How low can the lattice energy of rigid-ion Ca₂V₂O₇ be, over all crystal structures?

Ions are modelled as classical hard spheres with central point charges: Ca²⁺ of radius 1 Å, V⁵⁺ of radius 0.45 Å and O²⁻ of radius 1.4 Å. Two ions that don't overlap have the energy Z_i Z_j/r, with r in Å, so the unit is e²/(4πε₀ Å), about 14.4 eV. The radii only define a model, which needn't reproduce a real compound. Bound E₀, the infimum of the Ewald energy per formula unit over all periodic arrangements with the composition Ca₂V₂O₇, at any density and with any cell.

Bounds are rounded outwards (lower ones down, upper ones up). Gaps come from the printed bounds.

Onsager spreads each charge over its ion's surface. By Newton's theorem no pair energy changes, and the total with the self-energies Z²/(2R) is a nonnegative field energy. So E₀ ≥ −(8/1 + 50/0.45 + 28/1.4)/2 ≈ −(8 + 111.1111 + 20)/2 ≥ −69.6. Shells of like sign may overlap, since that only lowers their repulsion. So the cations' shells can grow by δ if the anions' shrink by δ. The best δ solves 8/(1 + δ)² + 50/(0.45 + δ)² = 28/(1.4 − δ)², and δ = 0.62 gives E₀ ≥ −(8/1.62 + 50/1.07 + 28/0.78)/2 ≈ −(4.9383 + 46.729 + 35.8974)/2 ≥ −43.8.

The contact distances are Ca–Ca 2, Ca–V 1.45, Ca–O 2.4, V–V 0.9, V–O 1.85, O–O 2.8, and the radius ratios are 0.71 and 0.32. Each structure type (or its antitype) below has its free parameters tuned within a range and is shrunk until ions touch. Only the nearest shells are listed.
type | O around Ca | O around V | touching, to 0.5% | volume (Å³) | E, at most
pyrochlore | 2 at 2.40, 6 at 2.93 | 6 at 2.05, 6 at 3.90 | Ca–O, O–O | 170 | −31.85
The first is Fd-3m (origin choice 1) with a = 11.09, Ca at (5/8, 5/8, 5/8), V at (1/8, 1/8, 1/8), O at (0.179, 0, 0) and (1/2, 1/2, 1/2).
The pyrochlore type lies 11.95 above the better smearing bound. No shells overlap in it, so all of that is field energy.

More generally, replace each pair energy by a smooth h_ij(r) that is no larger beyond contact. If the matrix of Fourier transforms ĥ_ij(k) is positive semidefinite, the sum of h over all pairs and self-pairs is a sum of squares over k, so E₀ ≥ −[2h_CaCa(0) + 2h_VV(0) + 7h_OO(0)]/2. A semidefinite program takes h_ij as a Gaussian-smoothed pair energy plus a polynomial in r² times a Gaussian, and interval arithmetic verifies it. Its dual is the relaxed optimum, a set of neighbour shells (uncertified, and counted only above 0.02 neighbours) that no crystal need have. Gaps are relative to the best lattice energy found.
method | O touching Ca | O touching V | h_CaCa(0), h_VV(0), h_OO(0) | lower bound | gap | seconds (per Gaussian width)
ionic radii | – | – | 4.000, 55.556, 2.857 | −69.6 | 119% | –
shifted radii | – | – | 2.469, 23.364, 5.128 | −43.8 | 38% | –
degree 3 | 0 | 8.51 | 2.133, 17.103, 5.128 | −37.19 | 17% | 0.6
degree 7 | 2.52 | 7.02 | 1.958, 16.711, 4.944 | −35.98 | 13% | 1.5
degree 15 | 2.6 | 6.93 | 1.952, 16.687, 4.931 | −35.90 | 13% | 2.8
degree 23 | 2.61 | 6.93 | 1.952, 16.690, 4.930 | −35.90 | 13% | 5.0
So −35.90 ≤ E₀ ≤ −31.85.

nearest shells | relaxed optimum | pyrochlore type
Ca around Ca | 2.29 at 4.46, 2.48 at 5.39 | 6 at 3.92, 12 at 6.79
V around Ca | 2.72 at 3.93, 2.32 at 6.09 | 6 at 3.92, 6 at 5.54
O around Ca | 2.61 at 2.40, 7.29 at 4.28 | 2 at 2.40, 6 at 2.93
V around V | 9.17 at 3.40, 4.29 at 4.16 | 6 at 3.92, 12 at 6.79
O around V | 6.93 at 1.85, 25.5 at 3.73 | 6 at 2.05, 6 at 3.90
O around O | 12.5 at 2.80, 11.9 at 4.25 | 3.43 at 2.81, 3.43 at 2.99
Without the hard cores between like charges, the bound falls to −39.21, and the optimum has O–O pairs at 2.06.